A one-dimensional atom A₂BC with contact forces

The real line holds two bosons A of mass 2 and charge −1, one particle B of mass 1 and charge 1 and a fixed centre C of charge 1. H = Σpᵢ²/2mᵢ + Σgᵢⱼδ(xᵢ − xⱼ) over six pairs (ħ = 1), with the charges' products g(AA) = 1, g(AB) = −1, g(AC) = −1 and g(BC) = 1. Is A₂BC stable, and where is the bottom E of its spectrum?

Decimal bounds, including those on the margin of stability, are rounded outwards (lower ones down, upper ones up). Percentages come from the printed bounds.

A pair of reduced mass μ has the cusp exp(−κ|x|), with κ = −μg: κ(AA) = −1 × 1 = −1, κ(AB) = 1 × 2/3 = 2/3, κ(AC) = 1 × 2 = 2 and κ(BC) = −1 × 1 = −1. So AB is bound at −½ × 2/3 × 1 = −1/3 and AC is bound at −½ × 2 × 1 = −1.

Share each particle's kinetic energy equally among its attractive pairs (two for A, two for B), which then have reduced masses μ(AB) = 4/3 and μ(AC) = 4. Dropping the AA and BC repulsion leaves E ≥ −Σμg²/2 = −16/3 ≥ −5.3334.

Barta: E is at least the least Hψ/ψ of any positive ψ. The product ψ of the six cusps cancels every δ, and decays in each gap at the rate a = Σκ of the pairs spanning it. With vᵢ = −∂ᵢ ln ψ/mᵢ, the six orderings up to reflection have
ordering | a | v | Hψ/ψ = −Σ½mv² | probability
AABC | 5/3, 16/3, 3 | −5/6, −11/6, 7/3, 0 | −25/36 − 121/36 − 49/18 = −61/9 | 5/722
AACB | 5/3, 16/3, 1/3 | −5/6, −11/6, 0, 1/3 | −25/36 − 121/36 − 1/18 = −37/9 | 45/722
ABAC | 5/3, 2/3, 3 | −5/6, 1, −7/6, 0 | −25/36 − 1/2 − 49/36 = −23/9 | 20/361
ABCA | 5/3, 2/3, 5/3 | −5/6, 1, 0, 5/6 | −25/36 − 1/2 − 25/36 = −17/9 | 36/361
ACAB | 5/3, 2/3, 1/3 | −5/6, 0, 1/6, 1/3 | −25/36 − 1/36 − 1/18 = −7/9 | 180/361
BAAC | 1/3, 2/3, 3 | −1/3, −1/6, −7/6, 0 | −1/18 − 1/36 − 49/36 = −13/9 | 100/361
The least value, in AABC, proves E ≥ −61/9 ≥ −6.7778. The probabilities go as 1/Πa, and averaging gives E ≤ −27/19 ≤ −1.4210.

The v need not be a gradient. Squaring ∂ᵢ + mᵢvᵢ proves E ≥ −max Σ½mv² whenever the separation speeds of two neighbours, before and after their exchange, add up to at least −2g: −2 for AA, 2 for AB, 2 for AC and −2 for BC. The centre C keeps v = 0. The optimum rounds to this, with v reversed and negated in mirror images.
ordering | v | Σ½mv²
AABC | 0, −0.82, 1.63, 0 | 2.00085
AACB | −0.37, −1.37, 0, 0 | 2.0138
ABAC | −1.01, −0.48, −0.93, 0 | 2.0002
ABCA | −0.59, 1, 0, 1.07 | 1.993
ACAB | −1.02, 0, 0.63, 1.04 | 1.9781
BAAC | −1.45, 0.02, −0.98, 0 | 2.01205
In ACAB, for instance, AC has 1.02 + 0.98 = 2 with CAAB, CA has 0.63 + 1.37 = 2 with AACB and AB has 0.41 + 1.59 = 2 with ACBA. Hence E ≥ −2.0138.

For an upper bound, let the rate in a gap depend freely on the two groups that it separates: a = 1.8 for A–ABC, 0.79 for B–A₂C, 3.3 for C–A₂B, 4.7 for A₂–BC and 1.3 for AB–AC.
ordering | probability | v | Σ½mv² | contacts Σga
AABC | 0.0258 | −0.9, −1.45, 1.4, 0 | 3.893 | 1.8 − 4.7 + 3.3 = 0.4
AACB | 0.1078 | −0.9, −1.45, 0, 0.79 | 3.225 | 1.8 − 4.7 + 0.79 = −2.11
ABAC | 0.0933 | −0.9, 0.5, −1, 0 | 1.935 | −1.8 − 1.3 − 3.3 = −6.4
ABCA | 0.1710 | −0.9, 0.5, 0, 0.9 | 1.745 | −1.8 + 1.3 − 1.8 = −2.3
ACAB | 0.3896 | −0.9, 0, 0.255, 0.79 | 1.187 | −1.8 − 1.3 − 0.79 = −3.89
BAAC | 0.2125 | −0.79, −0.255, −1, 0 | 1.377 | −0.79 + 1.3 − 3.3 = −2.79
The unrounded entries give E ≤ −1.6339, and sums of 3, 8 and 24 such functions, with identical particles told apart and then symmetrized, give −1.6620, −1.6971 and −1.7092 (1.3 s).

Against E ≤ −1.7092, relative gaps are 212% for shared kinetic energy, 297% for Barta and 17% for the unrounded v, whose bound is −1.9975 (10 ms). Dropping the AA repulsion lowers that to −2.646. Dropping the BC repulsion lowers that to −2.406. Uncertified, the optimum's multipliers (and the trial state) give probability 0.234 (0.362) to ACAB, 0.143 (0.177) to BAAC and 0.208 (0.166) to ABCA, the trial state's three likeliest orderings, while ⟨δ⟩ is 0.31 (0.49) for AA, 0.71 (0.60) for AB, 1.47 (1.54) for AC and 0.04 (0.37) for BC.

The same bound on the fragments gives thresholds of at least −1.3889 for B + A₂C, −4/3 for AB + AC, at least −1.2415 for A + ABC, at least −0.6724 for C + A₂B and 0 for A₂ + BC. So A₂BC is stable, by at least 0.3203, or about 19% of |E|.